Which solvable potential comes closest to a Molière-type screened nucleus?

In the continuum in three dimensions, H = −½∇² + V(r) in atomic units, with V(r) = −50(0.35e^(−r) + 0.55e^(−4r) + 0.1e^(−20r))/r. With n radial nodes, bound the levels (n = 0, ℓ = 0), (n = 1, ℓ = 0), (n = 1, ℓ = 1) and (n = 2, ℓ = 0) by pointwise comparison with solvable potentials. Errors, in brackets, are relative to the binding energy.

Bounds are rounded outwards (lower ones down, upper ones up). Errors and the gap come from the printed numbers.

Let U be V plus the centrifugal term. If U − W ≥ c everywhere, min–max puts each level above c plus W's level, and U − W ≤ c puts it below. Each c is proved in interval arithmetic, for rounded parameters. Only some of the forms tried are listed. On each side the last is the best, leaving aside any that barely improves on a simpler one. Errors are measured from the middle of the node count's interval.

For n = 0, ℓ = 0, U = −50(0.35e^(−r) + 0.55e^(−4r) + 0.1e^(−20r))/r, and a validated node count gives −1052.79 < E < −1052.78.
- The Coulomb form, W = ½[s(s − 1)/r² − b/r], has the level ½[−b²/(2n + 2s)²]. With s = 1 and b = 100: W = −50/r and U − W ≥ 0, tightest at r = ∞. Adding ½[−(100/2)²] ≈ −1250.0 gives E ≥ −1250 (19%).
- Kratzer, with s = 0.96 and b = 91.8: W = −0.0192/r² − 45.9/r and U − W ≥ −2.5, tightest at r ≈ 0.0096 and ∞. Adding ½[−(91.8/1.92)²] ≈ −1143.0 gives E ≥ −1146 (8.9%).
- The Eckart form, W = ½[s(s − 1)α²/sinh²(αr) − bα coth(αr)], has the level ½[−b²/(2n + 2s)² − α²(n + s)²] if b > 2α(n + s)². With α = 7, s = 1 and b = 100: W = −350 coth(7r) and U − W ≥ 220.13, tightest at r ≈ 0.040. Adding ½[−(100/2)² − 7²] ≈ −1274.50 gives E ≥ −1054.4 (0.15%).
- Coulomb, with s = 1 and b = 99.2: W = −49.6/r and U − W ≤ 185.47, tightest at r ≈ 0.020. Adding ½[−(99.2/2)²] ≈ −1230.08 gives E ≤ −1044.6 (0.78%).
- Eckart, with α = 3.9, s = 1 and b = 99.4: W = −193.83 coth(3.9r) and U − W ≤ 195.51, tightest at r ≈ 0.020. Adding ½[−(99.4/2)² − 3.9²] ≈ −1242.65 gives E ≤ −1047.1 (0.54%).
- From above, the search found no gain from moving s away from 1 in the Coulomb form.
The gap is 0.69%. This is how far the two best curves lie from U:
r | 0.0057 | 0.013 | 0.027 | 0.048 | 0.076
probability inside r | 2% | 14% | 50% | 85% | 98%
Eckart, below | 5.2 | 3.1 | 0.7 | 0.2 | 3.9
Eckart, above | 26.0 | 2.7 | 1.0 | 8.2 | 17.3

For n = 1, ℓ = 0, U = −50(0.35e^(−r) + 0.55e^(−4r) + 0.1e^(−20r))/r, and a validated node count gives −168.80 < E < −168.79.
- Kratzer, with s = 0.88 and b = 86.7: W = −0.0528/r² − 43.35/r and U − W ≥ −0.2, tightest at r ≈ 0.017 and ∞. Adding ½[−(86.7/3.76)²] ≈ −265.85 gives E ≥ −267 (58%).
- Eckart, with α = 4.7, s = 0.99 and b = 98.2: W = −0.1093455/sinh²(4.7r) − 230.77 coth(4.7r) and U − W ≥ 176.99, tightest at r ≈ 0.13. Adding ½[−(98.2/3.98)² − 9.353²] ≈ −348.13 gives E ≥ −171.2 (1.4%).
- Coulomb, with s = 1 and b = 92: W = −46/r and U − W ≤ 111.1, tightest at r ≈ 0.087. Adding ½[−(92/4)²] ≈ −264.5 gives E ≤ −153 (9.4%).
- Eckart, with α = 2.9, s = 1 and b = 94.5: W = −137.025 coth(2.9r) and U − W ≤ 137.03, tightest at r ≈ 0.080 and ∞. Adding ½[−(94.5/4)² − 5.8²] ≈ −295.89 gives E ≤ −158.8 (5.9%).

For n = 1, ℓ = 1, U = −50(0.35e^(−r) + 0.55e^(−4r) + 0.1e^(−20r))/r + 1/r², and a validated node count gives −33.936 < E < −33.935.
- Eckart, with α = 2.9, s = 1.93 and b = 88.6: W = 7.5475545/sinh²(2.9r) − 128.47 coth(2.9r) and U − W ≥ 115.57, tightest at r ≈ 0.048 and 0.33. Adding ½[−(88.6/5.86)² − 8.497²] ≈ −150.398 gives E ≥ −34.83 (2.6%).
- Coulomb, with s = 2 and b = 76.4: W = 1/r² − 38.2/r and U − W ≤ 57.78, tightest at r ≈ 0.24. Adding ½[−(76.4/6)²] ≈ −81.07 gives E ≤ −23.2 (32%).
- Eckart, with α = 2.2, s = 2 and b = 84.9: W = 4.84/sinh²(2.2r) − 93.39 coth(2.2r) and U − W ≤ 93.45, tightest at r ≈ 0.20 and ∞. Adding ½[−(84.9/6)² − 6.6²] ≈ −121.89 gives E ≤ −28.4 (16%).

For n = 2, ℓ = 0, U = −50(0.35e^(−r) + 0.55e^(−4r) + 0.1e^(−20r))/r, and a validated node count gives −37.51 < E < −37.50.
- Eckart, with α = 3.2, s = 0.98 and b = 96.5: W = −0.100352/sinh²(3.2r) − 154.4 coth(3.2r) and U − W ≥ 136.56, tightest at r ≈ 0.33. Adding ½[−(96.5/5.96)² − 9.536²] ≈ −176.55 gives E ≥ −40.0 (6.7%).
- Coulomb, with s = 1 and b = 76.2: W = −38.1/r and U − W ≤ 57.36, tightest at r ≈ 0.24. Adding ½[−(76.2/6)²] ≈ −80.65 gives E ≤ −23.2 (38%).
- Eckart, with α = 2.2, s = 1 and b = 85.8: W = −94.38 coth(2.2r) and U − W ≤ 94.38, tightest at r ≈ 0.19 and ∞. Adding ½[−(85.8/6)² − 6.6²] ≈ −124.03 gives E ≤ −29.6 (21%).

By these comparisons, the step from (n = 2, ℓ = 0) up to (n = 1, ℓ = 1) is between −6 and 12, which leaves their order open.